The bottom of a frustrated band on an infinite chain of corner-sharing squares

The operator cᵢ† puts a particle on site i. H is the sum of h over all shifts of the site numbers by multiples of 3. Enclose the lowest one-particle energy E₀ for
  (a) h = (−2c₁†c₂ − 2c₁†c₃ − 2c₂†c₄ + 2c₃†c₄ + h.c.) − c₂†c₂ − c₃†c₃
  (b) h = (−c₁†c₂ − c₁†c₃ − c₂†c₄ + c₃†c₄ + h.c.) − c₂†c₂
  (c) h = (−c₁†c₂ − c₁†c₃ − c₂†c₄ + c₃†c₄ + h.c.) + 2c₂†c₂ + 2c₃†c₃

Bounds are rounded outwards (lower ones down, upper ones up). Percentages come from the rounded numbers as printed.

(a) For amplitudes that gain a phase z = exp(ik) per cell, H becomes
  [0, −2 − 2z⁻¹, −2 + 2z⁻¹]
  [−2 − 2z, −1, 0]
  [−2 + 2z, 0, −1]
Making every hopping negative can only lower E₀, as replacing ψ by |ψ| shows. The least ratio Hψ/ψ of any positive ψ is then a lower bound (Barta). With all hoppings negative and z = 1, (9, 7, 7) goes to (−56, −43, −43), so E₀ ≥ −56/9 ≥ −6.23.

With the true signs, and x = cos k in [−1, 1], the leading minors of H + 4.6 are
  4.6
  −8x + 8.56 ≥ 0.56, least at x = 1
  2.016
The last is never negative and the others are positive, so by Sylvester's criterion E₀ ≥ −4.6. But det(H + 4.5) = −0.875, so a level lies below −4.5.

Hence −4.6 ≤ E₀ ≤ −4.5, a gap of 2.6% of the upper bound's depth below the spectrum's mean (at −2/3). Numerically (uncertified) E₀ ≈ −4.5311, so the lower bound has 69% of the slack.

(b) Now H(z) is
  [0, −1 − z⁻¹, −1 + z⁻¹]
  [−1 − z, −1, 0]
  [−1 + z, 0, 0]
With all hoppings negative and z = 1, (8, 8, 5) goes to (−26, −24, −16), so E₀ ≥ −13/4 = −3.25.

With the true signs, the leading minors of H + 2.6 are
  2.6
  −2x + 2.16 ≥ 0.16, least at x = 1
  −2x + 2.416 ≥ 0.416, least at x = 1
So E₀ ≥ −2.6. But det(H + 2.5) = −2x + 1.375 is −0.625 at x = 1, so a level lies below −2.5.

Hence −2.6 ≤ E₀ ≤ −2.5, a gap of 4.6% of the upper bound's depth below the spectrum's mean (at −1/3). Numerically E₀ ≈ −2.5616, so the upper bound has 62% of the slack.

(c) Now H(z) is
  [0, −1 − z⁻¹, −1 + z⁻¹]
  [−1 − z, 2, 0]
  [−1 + z, 0, 2]
With all hoppings negative and z = 1, (2, 1, 1) goes to (−4, −2, −2), so E₀ ≥ −2.

With the true signs, the leading minors of H + 1.3 are
  1.3
  −2x + 2.29 ≥ 0.29, least at x = 1
  0.957
So E₀ ≥ −1.3. But det(H + 1.2) = −0.512, so a level lies below −1.2.

Hence −1.3 ≤ E₀ ≤ −1.2, a gap of 3.9% of the upper bound's depth below the spectrum's mean (at 4/3). Numerically E₀ ≈ −1.2361, so the lower bound has 64% of the slack.